Stability against breakup of a biexciton with hole masses 2 and 1 and electron masses 2 and 1.5

Four point charges move in continuous three-dimensional space, with H = Σ pᵢ²/2mᵢ + Σᵢ<ⱼ qᵢqⱼ/rᵢⱼ and ħ = 1. Particles 1 to 4 have charges +1, −1, −1, +1 and masses 2, 2, 1.5, 1. E is the bottom of the spectrum, at zero total momentum. Labels such as 12 name groups of particles. Is there a bound state, and by how much?

All bounds are rounded outwards (lower ones down, upper ones up), with T and the required −V rounded up. Percentages come from the printed numbers and, except the first trial function's, are rounded down.

By the HVZ theorem the continuum starts at the lowest breakup into two fragments. A trial energy proves binding only against lower bounds on those. A fragment with no attraction counts as 0, and a pair with attraction −g/r and ν = 1/mᵢ + 1/mⱼ has −g²/(2ν). Triples are bounded below by a verified local energy (Barta) or by their pairs. Upper bounds come from Gaussians or from their own breakups. Rounded outwards:
12: g = 1, ν = 1, energy −0.5
13: g = 1, ν = 7/6, energy [−0.42858, −0.42857]
24: g = 1, ν = 1.5, energy [−0.33334, −0.33333]
34: g = 1, ν = 5/3, energy −0.3
123: [−0.50485, −0.50089], at least 0.17% below its pair 12
124: [−0.50078, −0.50000], not shown to be below its pair 12
134: [−0.42933, −0.42857], not shown to be below its pair 13
234: [−0.34054, −0.33828], at least 1.4% below its pair 24

The breakups are:
fragments | their charges | energy
12 + 34 | 0, 0 | −0.8
13 + 24 | 0, 0 | [−0.76192, −0.76190]
123 + 4 | −1, +1 | [−0.50485, −0.50089]
124 + 3 | +1, −1 | [−0.50078, −0.50000]
134 + 2 | +1, −1 | [−0.42933, −0.42857]
234 + 1 | −1, +1 | [−0.34054, −0.33828]
14 + 23 | +2, −2 | 0
The lowest is 12 + 34.

A first trial function is exp(−Σ aᵢⱼrᵢⱼ²), with a₁₂ = 0.28, a₁₃ = 0.0014, a₂₄ = 8.5×10⁻⁴, a₃₄ = 0.10 and the rest zero. Its kinetic energy is (3/2)Σaν ≈ (3/2)(0.28 × 1 + 0.0014 × 7/6 + 8.5×10⁻⁴ × 1.5 + 0.10 × 5/3) ≈ 0.674. Each ⟨1/r⟩ is √(8/(πΩ)), where Ω is the pair's resistance in a network of conductances aᵢⱼ: Ω₁₂ = 3.565, Ω₁₃ = 446.4, Ω₁₄ = 448.8, Ω₂₃ = 447.3, Ω₂₄ = 449.7, Ω₃₄ = 9.947. The potential energy is −0.8452 − 0.07553 + 0.07533 + 0.07545 − 0.07525 − 0.5060 ≈ −1.351. The total, about −0.677, is 15% short of −0.80000.

Sums of such Gaussians, with every aᵢⱼ locally optimized as a random search adds terms, under a growing cap on their widths, give in ball arithmetic the upper bounds U. Margins are relative, and rounded down.
Gaussians | U | margin below −0.80000 | seconds
1 | −0.674 | −15.8% | 0.05
3 | −0.771 | −3.63% | 0.2
8 | −0.794 | −0.750% | 0.6
20 | −0.80227 | 0.283% | 1.3
60 | −0.80968 | 1.21% | 3.0
200 | −0.81060 | 1.32% | 12
With one Gaussian, this search didn't improve on the function above.

U first passes −0.80000 with 20 Gaussians. The system is bound, by at least 0.0106. A separate splitting of H into triples gives E ≥ −0.9057, so the binding energy is at most 0.106.

In the last trial state (⟨1/r⟩ is rounded so as to raise the energy, and ⟨r⟩ is uncertified):
pairs | qᵢqⱼ | ⟨1/r⟩ | ⟨r⟩ | ⟨r⟩ of the pair alone
12 | −1 | 0.83696 | 1.97 | 1.50
13 | −1 | 0.48071 | 3.82 | 1.75
14 | +1 | 0.31254 | 4.49 | –
23 | +1 | 0.32451 | 4.33 | –
24 | −1 | 0.40903 | 4.12 | 2.25
34 | −1 | 0.53153 | 2.84 | 2.50
Its potential energy is thus V ≤ −1.6211, and its kinetic energy is found to be T ≤ 0.47176/m₁ + 0.43012/m₂ + 0.24537/m₃ + 0.19610/m₄. For other masses the same state, best dilated, gives E ≤ −V²/(4T). That proves binding if it's below each breakup whose fragments don't have opposite charges, since a 1/r tail binds any that do. For example:
change | T | E ≤ | those breakups ≥ | verdict
m₁ × 0.8 | 0.86959 | −0.7555 | −0.7445 (12 + 34) | bound
m₁ × 1.25 | 0.76345 | −0.8605 | −0.8556 (12 + 34) | bound
m₂ × 0.8 | 0.86439 | −0.7600 | −0.7445 (12 + 34) | bound
m₂ × 1.25 | 0.76761 | −0.8558 | −0.8556 (12 + 34) | bound
m₃ × 0.8 | 0.85152 | −0.7715 | −0.7728 (12 + 34) | undecided
m₃ × 1.25 | 0.77791 | −0.8445 | −0.8261 (12 + 34) | bound
m₄ × 0.8 | 0.85965 | −0.7642 | −0.7609 (12 + 34) | bound
m₄ × 1.25 | 0.77140 | −0.8516 | −0.8410 (12 + 34) | bound
At the original masses it's enough that −V ≥ 1.6106 > √(4 × 0.81062 × 0.80000). The repulsions add up to at most 0.6371 and can only raise thresholds, so they could all be 1.6% stronger.

Suppose that only one level of the trial state's symmetry lay below ρ = −0.80000, which isn't proved. With the state's variance of 0.0310 and ρ − U ≥ 0.0106, Temple's inequality would give E ≥ −0.810602 − 0.0310/0.0106 ≥ −3.74, no better than −0.9057. A further calculation, which weights the residual by the inverse kinetic energy (Lehmann and Goerisch), would give −0.81902. Without the hypothesis, this shows only that some level lies between that value and ρ.